CO¹³⁺ at a bond length of 2, lowest δ state: a lower bound from the local energy, built term by term

An electron moves around two fixed nuclei on the z axis: A, of charge 8, at z = −1, and B, of charge 6, at z = 1. Its distances are a from A and b from B. E is the lowest level with angular momentum 2 about the z axis. In atomic units, without the constant Coulomb energy between A and B,
  H = −∇²/2 + V, with V = −8/a − 6/b.
A large variational calculation gives E ≈ −6.41631 (computed), and the continuum for this symmetry starts at 0. The task is to prove a lower bound without a basis set.

The configurations are |a − b| ≤ 2 ≤ a + b. Let c = (a² + b² − 4)/(2ab), the cosine of the angle between the directions to A and B. The lowest state is unique and has no nodes beyond those that its symmetry forces, so it is χ times a function of a and b, where χ = (x + iy)². As ∇²χ = 0, ∇²(χf) = χΔf, where Δf = ∇²f + 2∇χ·∇f/χ. Then
  |∇a|² = 1, |∇b|² = 1, ∇a·∇b = c, Δa = 6/a, Δb = 6/b.

The local energy of φ = χ exp(−S) is
  W = Hφ/φ = V + ΔS/2 − |∇S|²/2.
For any state ψ of this form, integration by parts gives ⟨ψ|H − W|ψ⟩ = ∫|∇ψ − ψ∇φ/φ|²/2 ≥ 0, so E ≥ inf W (Barta's inequality). Here S must be finite inside the region. It may have cusps, but no kink across a surface, which would add a delta function to W. W is concave in the coefficients of S, so optimizing them is a convex problem with one constraint for each configuration, and only a few constraints are active. Adding a multiple of f to S changes W at the rate Δf/2 − ∇S·∇f. It can raise the best bound by at most its coefficient times the sum of these rates, weighted by the active constraints' Lagrange multipliers. Limits are for ε → 0⁺. Where W diverges, the constraint is that its leading coefficient is not negative, and the rates are those of that coefficient. The rates use the printed coefficients. Multipliers and optimized values are only computed. The multipliers add up to 1, apart from those where W diverges, and negligible ones are left out. “Proved” means that W ≥ the bound, with its denominators cleared, was verified rigorously for all configurations by Bernstein subdivision. Proved bounds are rounded down, and the gaps and their percentages come from the bounds and E as printed.

Start with S = αa + βb, for which
  W = (3α − 8)/a + 3(β − 2)/b − α²/2 − β²/2 − αβc.
With β = 2 and α = 2.7, E ≥ −11.1 is proved, which leaves a gap of 4.7 to the computed E.
At the optimum, the active constraints are:
  (1) a = 1, b = 3 (on the axis, on the side of A): W = −α²/2 − αβ − β²/2 + 3α + β − 10, multiplier 1
  (2) a = 2 + ε, b = ε (at B): εW → 3β − 6, multiplier 1.2
  (3) a = ε, b = 2 + ε (at A): εW → 3α − 8, multiplier 0.56
Constraint (1) lies on a = b − 2, where
  W = 3(β − 2)/b − (α + β)²/2 + (3α − 8)/(b − 2).

Each new term comes from a scan of simple ones, with constants sized from the variational wave function. Every candidate in turn is added, with all the coefficients roughly optimized, and one is picked by how much of the gap it closes, with a penalty for a long Δf. The other candidates shown are sampled afterwards, favouring those that gain, but leaving out any that beat it or nearly tie. Pairs of the candidates shown are tried too, though some may be skipped. A pair is kept only if it looks clearly better than those tried that include the term picked and have no tiny coefficient. The search also tries dropping a term that it added earlier, or changing any constant in it. These tries are reported only when they are adopted.

Round 1. About 50 candidates are tried for a term γf, including these:
  f = (a − b)⁶, Δf = 36(a − b)⁵/a − 36(a − b)⁵/b + 60(1 − c)(a − b)⁴.
  f = ln(5 − a + b), Δf = −6/(a(5 − a + b)) + 6/(b(5 − a + b)) + 2(c − 1)/(5 − a + b)².
  f = ln(2 + a² + b²), Δf = 4(18 + 5a² + 5b²)/(2 + a² + b²)².
  f = a²/(5 + a²), Δf = 14/(5 + a²) − 22a²/(5 + a²)² + 8a⁴/(5 + a²)³.
  f = (a − b)², Δf = 28 − 12a/b − 12b/a − 4c.
With all the coefficients optimized again:
  f | rates at (1), (2), (3) | weighted sum | best γ | bound
  (a − b)⁶ | −380, −580, −580 | −1400 | −0.011 | −7.41
  ln(5 − a + b) | −0.29, 1, −0.43 | 0.67 | 12 | −6.50
  ln(2 + a² + b²) | −2.2, 0, 0 | −2.2 | no gain (meaning under about 1% of what is left to gain)
  a²/(5 + a²) | −0.43, 0, 0 | −0.43 | no gain
  (a − b)² | −8, −12, −12 | −29 | −0.23 | −6.59
Keep ln(5 − a + b), so that S = αa + βb + γ ln(5 − a + b).
With γ = 11.5, β = −1.25 and α = 4.44, E ≥ −6.503 is proved, which leaves a gap of 0.087.
At the optimum, the active constraints are:
  (1) a = 1.01, b = 2.14 (on the side of A): multiplier 0.78
  (2) a = 2.04, b = 1.12 (on the side of B): multiplier 0.22

Round 2. About 45 candidates are tried for a term δf, including these:
  f = a²/(0.5 + a²), Δf = 4(7 + 6a²)/(1 + 2a²)³.
  f = ln(10 + ab), Δf = −5(8 − 14a² − 14b² − a³b − ab³)/(ab(10 + ab)²).
  f = a²/(5 + a), Δf = 14/(5 + a) − 10a/(5 + a)² + 2a²/(5 + a)³.
  f = 1/(a² + b²), Δf = −4(8 + 3a² + 3b²)/(a² + b²)³.
  f = ln(1 + a + b), Δf = 6/(a(1 + a + b)) + 6/(b(1 + a + b)) − 2(1 + c)/(1 + a + b)².
With all the coefficients optimized again:
  f | rates at (1), (2) | weighted sum | best δ | bound
  a²/(0.5 + a²) | −0.29, −0.12 | −0.25 | −0.11 | −6.478
  ln(10 + ab) | 0.022, 0.045 | 0.027 | 1.7 | −6.456
  a²/(5 + a) | 0.17, −0.24 | 0.080 | 0.36 | −6.482
  1/(a² + b²) | 0.11, 0.15 | 0.12 | 0.19 | −6.479
  ln(1 + a + b) | −0.079, −0.083 | −0.080 | −0.75 | −6.443
Keep ln(1 + a + b), so that S = αa + βb + γ ln(5 − a + b) + δ ln(1 + a + b).
With δ = −0.74, γ = 11.4, β = −1.048 and α = 4.594, E ≥ −6.444 is proved, which leaves a gap of 0.028.
At the optimum, the active constraints are:
  (1) a = 1.13, b = 2.26 (on the side of A): multiplier 0.88
  (2) a = 1.45, b = 0.55 (between A and B, on the side of B): multiplier 0.07
  (3) a = 2.1, b = 1.2 (on the side of B): multiplier 0.03
  (4) a = 0.45, b = 1.55 (between A and B, on the side of A): multiplier 0.02
Constraint (2) lies on a = 1 + 0.5ℓ, b = 1 − 0.5ℓ for some ℓ, where
  W = 2(3α + δ − 8)/(2 + ℓ) − 6γ/((2 + ℓ)(5 − ℓ)) + 2(3β + δ − 6)/(2 − ℓ) + 6γ/((2 − ℓ)(5 − ℓ)) − 2γ/(5 − ℓ)² − (α − β − 2γ/(5 − ℓ))²/2.

Round 3. About 40 candidates are tried for a term ηf, including these:
  f = (a − b)².
  f = ln(2 + b²), Δf = 14/(2 + b²) − 4b²/(2 + b²)².
  f = (a − b)²/(3 + (a − b)²), Δf = 18(4 − 11a² + 22ab − 11b² − a⁴ + 4a³b − 6a²b² + 4ab³ − b⁴)/(ab(3 + a² − 2ab + b²)³).
  f = ln(5 + b²), Δf = 14/(5 + b²) − 4b²/(5 + b²)².
One more from the sample is left out, because its weighted sum of rates is unreliable.
With all the coefficients optimized again:
  f | rates at (1), (2), (3), (4) | weighted sum | best η | bound
  (a − b)² | 0.38, −2.4, −0.76, 2.0 | 0.18 | 0.077 | −6.4357
  ln(2 + b²) | −0.39, 3.0, 0.28, 2.7 | −0.071 | no gain
  (a − b)²/(3 + (a − b)²) | −0.15, −1.2, −0.38, −0.44 | −0.24 | −0.089 | −6.4240
  ln(5 + b²) | −0.23, 1.3, 0.21, 1.7 | −0.071 | no gain
Keep (a − b)²/(3 + (a − b)²), so that S = αa + βb + γ ln(5 − a + b) + δ ln(1 + a + b) + η(a − b)²/(3 + (a − b)²).
With η = −0.09, δ = −0.75, γ = 10.37, β = −0.8463 and α = 4.3894, E ≥ −6.4242 is proved, which leaves a gap of 0.0079.

So far, S = 4.3894a − 0.8463b + 10.37 ln(5 − a + b) − 0.75 ln(1 + a + b) − 0.09(a − b)²/(3 + (a − b)²)
gives E ≥ −6.4242. The gap is 0.17% of the first one, and 0.12% of the binding energy. Optimized, all the terms give −6.4240, and leaving out one that was added earlier would give:
  without ln(5 − a + b): −7.36
  without ln(1 + a + b): −6.482

The search went further. Those steps are left out, as each gained little or was not proved, but they did lead to a better bound. The best one proved is E ≥ −6.4226, which leaves a gap of 0.0063, and comes from
  S = 4.3417a − 0.7994b + 10.11 ln(5 − a + b) − 0.75 ln(1 + a + b) − 0.097(a − b)²/(3 + (a − b)²) + 0.00044(a − b)⁶ + 0.001(a − b)⁵.